Supersymmetric fermions on a graph of eight sites and 13 bonds

Spinless fermions may not occupy both ends of a bond, and the bonds are 1–2, 1–3, 1–4, 2–4, 2–5, 2–6, 3–4, 3–5, 3–6, 4–7, 5–6, 6–8, 7–8. Pᵢ projects on the states with all neighbours of i empty, and H = Σᵢ λᵢ²Pᵢ + Σ λᵢλⱼ(Pᵢc†ᵢcⱼPⱼ + h.c.), the second sum over bonds. Find the lowest eigenvalue E₀, and the particle numbers N at which it occurs, for
  (a) λ = (2, 2, 2, 2, 1, 2, 2, 3)
  (b) λ = (2, 2, 2, 3, 3, 1, 2, 2)
  (c) λ = (1, 1, 1, 2, 1, 2, 1, 1)

(a) Q = Σ λᵢcᵢPᵢ has Q² = 0 and QQ† + Q†Q = H. So H ≥ 0, and Q pairs every state of positive energy with one of the other parity. Counting configurations by N gives Witten's index 1 − 8 + 15 − 6 = 2, so E₀ = 0. With kets listing the occupied sites, created in ascending order, Q|i⟩ = λᵢ|∅⟩ and
  Q|15⟩ = −|1⟩ + 2|5⟩; Q|16⟩ = −2|1⟩ + 2|6⟩; Q|17⟩ = −2|1⟩ + 2|7⟩; Q|18⟩ = −3|1⟩ + 2|8⟩; Q|23⟩ = −2|2⟩ + 2|3⟩; Q|27⟩ = −2|2⟩ + 2|7⟩; Q|28⟩ = −3|2⟩ + 2|8⟩; Q|37⟩ = −2|3⟩ + 2|7⟩; Q|38⟩ = −3|3⟩ + 2|8⟩; Q|45⟩ = −|4⟩ + 2|5⟩; Q|46⟩ = −2|4⟩ + 2|6⟩; Q|48⟩ = −3|4⟩ + 2|8⟩; Q|57⟩ = −2|5⟩ + |7⟩; Q|58⟩ = −3|5⟩ + |8⟩; Q|67⟩ = −2|6⟩ + 2|7⟩
  Q|157⟩ = 2|15⟩ − |17⟩ + 2|57⟩; Q|158⟩ = 3|15⟩ − |18⟩ + 2|58⟩; Q|167⟩ = 2|16⟩ − 2|17⟩ + 2|67⟩; Q|237⟩ = 2|23⟩ − 2|27⟩ + 2|37⟩; Q|238⟩ = 3|23⟩ − 2|28⟩ + 2|38⟩; Q|458⟩ = 3|45⟩ − |48⟩ + 2|58⟩
On N = 1 to 3, Q has the ranks 1, 7, 6, whatever the λ, as rescaling each ket by the product of its λᵢ shows. A sector has as many zero-energy states as configurations, minus the ranks of Q into it and out of it. At N = 2 the number of zero-energy states is 15 − 7 − 6 = 2, such as 4|15⟩ − 20|16⟩ + 12|18⟩ − 9|27⟩ + 6|28⟩ − 9|37⟩ + 6|38⟩ − 8|45⟩ + 40|46⟩ − 24|48⟩ − 4|57⟩ + 20|67⟩. On that state Q gives the coefficients −4 + 40 − 36 on |1⟩, 18 − 18 on |2⟩, 18 − 18 on |3⟩, 8 − 80 + 72 on |4⟩, 8 − 16 + 8 on |5⟩, −40 + 80 − 40 on |6⟩, −18 − 18 − 4 + 40 on |7⟩, 24 + 12 + 12 − 48 on |8⟩, and Q† gives 8 − 8 on |157⟩, 12 − 12 on |158⟩, −40 + 40 on |167⟩, 18 − 18 on |237⟩, −12 + 12 on |238⟩, −24 + 24 on |458⟩. All these sums vanish. So E₀ = 0, and it occurs only at N = 2.

(b) Now
  Q|15⟩ = −3|1⟩ + 2|5⟩; Q|16⟩ = −|1⟩ + 2|6⟩; Q|17⟩ = −2|1⟩ + 2|7⟩; Q|18⟩ = −2|1⟩ + 2|8⟩; Q|23⟩ = −2|2⟩ + 2|3⟩; Q|27⟩ = −2|2⟩ + 2|7⟩; Q|28⟩ = −2|2⟩ + 2|8⟩; Q|37⟩ = −2|3⟩ + 2|7⟩; Q|38⟩ = −2|3⟩ + 2|8⟩; Q|45⟩ = −3|4⟩ + 3|5⟩; Q|46⟩ = −|4⟩ + 3|6⟩; Q|48⟩ = −2|4⟩ + 3|8⟩; Q|57⟩ = −2|5⟩ + 3|7⟩; Q|58⟩ = −2|5⟩ + 3|8⟩; Q|67⟩ = −2|6⟩ + |7⟩
  Q|157⟩ = 2|15⟩ − 3|17⟩ + 2|57⟩; Q|158⟩ = 2|15⟩ − 3|18⟩ + 2|58⟩; Q|167⟩ = 2|16⟩ − |17⟩ + 2|67⟩; Q|237⟩ = 2|23⟩ − 2|27⟩ + 2|37⟩; Q|238⟩ = 2|23⟩ − 2|28⟩ + 2|38⟩; Q|458⟩ = 2|45⟩ − 3|48⟩ + 3|58⟩
On N = 1 to 3, Q has the ranks 1, 7, 6. At N = 2 the number of zero-energy states is 15 − 7 − 6 = 2, such as 9|15⟩ − 39|16⟩ + 6|18⟩ − 3|27⟩ + 3|28⟩ − 3|37⟩ + 3|38⟩ − 12|45⟩ + 52|46⟩ − 8|48⟩ − 9|57⟩ + 39|67⟩. On that state Q gives the coefficients −27 + 39 − 12 on |1⟩, 6 − 6 on |2⟩, 6 − 6 on |3⟩, 36 − 52 + 16 on |4⟩, 18 − 36 + 18 on |5⟩, −78 + 156 − 78 on |6⟩, −6 − 6 − 27 + 39 on |7⟩, 12 + 6 + 6 − 24 on |8⟩, and Q† gives 18 − 18 on |157⟩, 18 − 18 on |158⟩, −78 + 78 on |167⟩, 6 − 6 on |237⟩, −6 + 6 on |238⟩, −24 + 24 on |458⟩. All these sums vanish. So E₀ = 0, and it occurs only at N = 2.

(c) Now
  Q|15⟩ = −|1⟩ + |5⟩; Q|16⟩ = −2|1⟩ + |6⟩; Q|17⟩ = −|1⟩ + |7⟩; Q|18⟩ = −|1⟩ + |8⟩; Q|23⟩ = −|2⟩ + |3⟩; Q|27⟩ = −|2⟩ + |7⟩; Q|28⟩ = −|2⟩ + |8⟩; Q|37⟩ = −|3⟩ + |7⟩; Q|38⟩ = −|3⟩ + |8⟩; Q|45⟩ = −|4⟩ + 2|5⟩; Q|46⟩ = −2|4⟩ + 2|6⟩; Q|48⟩ = −|4⟩ + 2|8⟩; Q|57⟩ = −|5⟩ + |7⟩; Q|58⟩ = −|5⟩ + |8⟩; Q|67⟩ = −|6⟩ + 2|7⟩
  Q|157⟩ = |15⟩ − |17⟩ + |57⟩; Q|158⟩ = |15⟩ − |18⟩ + |58⟩; Q|167⟩ = |16⟩ − 2|17⟩ + |67⟩; Q|237⟩ = |23⟩ − |27⟩ + |37⟩; Q|238⟩ = |23⟩ − |28⟩ + |38⟩; Q|458⟩ = |45⟩ − |48⟩ + 2|58⟩
On N = 1 to 3, Q has the ranks 1, 7, 6. At N = 2 the number of zero-energy states is 15 − 7 − 6 = 2, such as 2|15⟩ − 2|16⟩ + 2|18⟩ − |27⟩ + |28⟩ − |37⟩ + |38⟩ − 2|45⟩ + 2|46⟩ − 2|48⟩ − 2|57⟩ + 2|67⟩. On that state Q gives the coefficients −2 + 4 − 2 on |1⟩, 1 − 1 on |2⟩, 1 − 1 on |3⟩, 2 − 4 + 2 on |4⟩, 2 − 4 + 2 on |5⟩, −2 + 4 − 2 on |6⟩, −1 − 1 − 2 + 4 on |7⟩, 2 + 1 + 1 − 4 on |8⟩, and Q† gives 2 − 2 on |157⟩, 2 − 2 on |158⟩, −2 + 2 on |167⟩, 1 − 1 on |237⟩, −1 + 1 on |238⟩, −2 + 2 on |458⟩. All these sums vanish. So E₀ = 0, and it occurs only at N = 2.